The Hartree–Fock weight in BeAl, from energy moments

BeAl has a bond of 2.43 Å, with z pointing from Be to Al. Ĥ is the Coulomb Hamiltonian of 5 electrons (12 more are frozen) in 8 orbitals: 5σ² 6σ² 2π¹ of Hartree–Fock (ROHF) in cc-pVTZ, and the 5 virtual combinations closest to the ANO-RCC-MB space. Its rounded integrals define a finite-basis problem, not the continuum one. Energies are in mEh, with totals counted from E(ROHF) = −256.447 Eh. The spin-averaged Fock levels are 5σ −451 (62% on Al), 6σ −277 (54% on Al), 2π −85/23, 7σ 24 (64% on Be), 3π 126/135 and 8σ 308 (51% on Be). Percentages are uncertified weights of orbitals on atoms and, below, of vectors in excitations i → a of the ROHF determinant (only the largest are listed).

ψ is the lowest of 252 ²B₁ states (in C₂v), with energy E₀. Bound w = |⟨Φ|ψ⟩|², for the ROHF determinant Φ, from its Lanczos coefficients a_k (diagonal) and b_k, which encode its energy moments, and a sharp floor under the second level. Bounds are rounded outwards. Widths are taken from the printed bounds; other table entries, intermediate steps and diagnostics use unrounded values.

As exceptions, (V/D)², the share of the variance and the share of the slack come from the printed numbers.

The second ²B₁ level (66% 6σ → 7σ), rounded down, is β = 10. A verified Cholesky factorization of Ĥ − β plus a rank-one term proves that only ψ lies below it (this step needs the whole matrix, and is not timed below). So w is Φ's whole weight below 10. These are the heaviest excitations in ψ, each with the norm V and mean energy D of its part of ĤΦ, and the first-order weight (V/D)² (all uncertified):
excitation | coupling V | energy D | (V/D)² | weight in ψ
6σ² → 7σ² | 67 | 247 | 0.074 | 0.049
5σ 6σ → 2π 3π | 79 | 559 | 0.020 | 0.024
6σ 2π → 7σ 3π | 58 | 315 | 0.034 | 0.021
6σ² → 3π² | 61 | 433 | 0.020 | 0.013
6σ² → 2π² | 26 | 208 | 0.016 | 0.010

Their V² make up 58% of the variance, b₁² = 178.44². With a₁ = 0, Cantelli's inequality gives w ≥ 10²/(10² + 178.44²) ≈ 0.0031. Next, a₂ = 530.92, so the Ritz values are 265.46 ∓ √(265.46² + 178.44²) = −54.40 and 585.32. As E₀ is below the first, averaging (Ĥ − 585.32)² in Φ gives w ≤ (178.44² + 585.32²)/639.72² ≈ 0.915 (Gauss). For the other side, the pivots of the Lanczos matrix minus β start from d₁ = −10, with d₂ = 530.92 − 10 + 178.44²/10 = 3705.0. Closing the chain with a* = β + b₂²/d₂ = 10 + 304.00²/3705.0 = 34.9 makes β an eigenvalue, with the levels −156.2, 10 and 712.1 (Gauss–Radau) and the lowest eigenvector (1, −0.8756, 1.3923). No spectrum with these moments has less weight below β (Chebyshev–Markov–Stieltjes), so w ≥ 1/(1 + 0.8756² + 1.3923²) ≈ 0.269.

Repeating this for 10 steps (1 ms to find a_k and b_k), the lowest levels also enclose E₀ (Lehmann, Ritz). The last column uses the uncertified w = 0.8397:
k | a_k | b_k | d_k | a* | E₀ ≥ | E₀ ≤ | w ≥ | w ≤ | width/(1 − w)
1 | 0 | 178 | −10 | −3174 | −3184.1 | 0 | 0.003 | 1 | 6.2
2 | 531 | 304 | 3705 | 35 | −156.3 | −54.3 | 0.269 | 0.915 | 4.0
3 | 887 | 467 | 852 | 266 | −88.1 | −63.9 | 0.580 | 0.876 | 1.8
4 | 1196 | 587 | 930 | 380 | −73.8 | −66.4 | 0.741 | 0.861 | 0.75
5 | 1119 | 558 | 739 | 432 | −70.2 | −67.4 | 0.798 | 0.852 | 0.34
6 | 1155 | 614 | 723 | 532 | −69.1 | −67.9 | 0.819 | 0.847 | 0.17
7 | 1288 | 536 | 756 | 390 | −68.57 | −68.12 | 0.831 | 0.843 | 0.075
8 | 1013 | 445 | 623 | 328 | −68.37 | −68.20 | 0.8366 | 0.8414 | 0.030
9 | 1029 | 481 | 701 | 339 | −68.286 | −68.231 | 0.8389 | 0.8408 | 0.012
10 | 834 | 535 | 495 | 589 | −68.269 | −68.242 | 0.83951 | 0.84046 | 0.0059

At k = 3, 88% of the slack is in the lower bound, whose spectrum puts 0.33 at 10. The true second level has 0.0034, and the heaviest excited levels have 0.030 at 116 (30% 6σ² → 2π²), 0.018 at 328 (32% 5σ 6σ → 2π 3π) and 0.0077 at 404 (17% 5σ 6σ → 2π 3π), uncertified. Lowering β to −29 or −53 would leave w ≥ 0.264 or 0.021. Knowing E₀ = −68.26 would give Eckart's w ≥ 10/78.26 ≈ 0.127, and Gordon's w ≤ 1/(1 + (68.26/178.44)²) ≈ 0.873, and then [0.721, 0.852] at k = 2, [0.807, 0.846] at k = 3 and [0.827, 0.843] at k = 4.

Varying Be–Al, with new orbitals each time:
Be–Al | b₁ | a₂ | b₂ | β | w ≥ (Cantelli) | w at k = 2 | w later | heaviest excitation
2.10 Å | 181 | 598 | 352 | 9 | 0.002 | [0.223, 0.928] | [0.8205, 0.8235] at k = 10 | 5.3% 6σ² → 7σ²
2.43 Å | 178 | 531 | 304 | 10 | 0.003 | [0.269, 0.915] | [0.8366, 0.8414] at k = 8 | 4.9% 6σ² → 7σ²
2.80 Å | 171 | 469 | 250 | 12 | 0.004 | [0.338, 0.904] | [0.8417, 0.8465] at k = 8 | 3.6% 6σ² → 7σ²
3.30 Å | 165 | 423 | 201 | 19 | 0.013 | [0.456, 0.895] | [0.8569, 0.8601] at k = 7 | 3.5% 6σ² → 3π²
3.90 Å | 162 | 398 | 177 | 33 | 0.039 | [0.567, 0.888] | [0.8613, 0.8636] at k = 5 | 5.1% 6σ² → 3π²

So w rises at each step from 2.10 Å to 3.90 Å.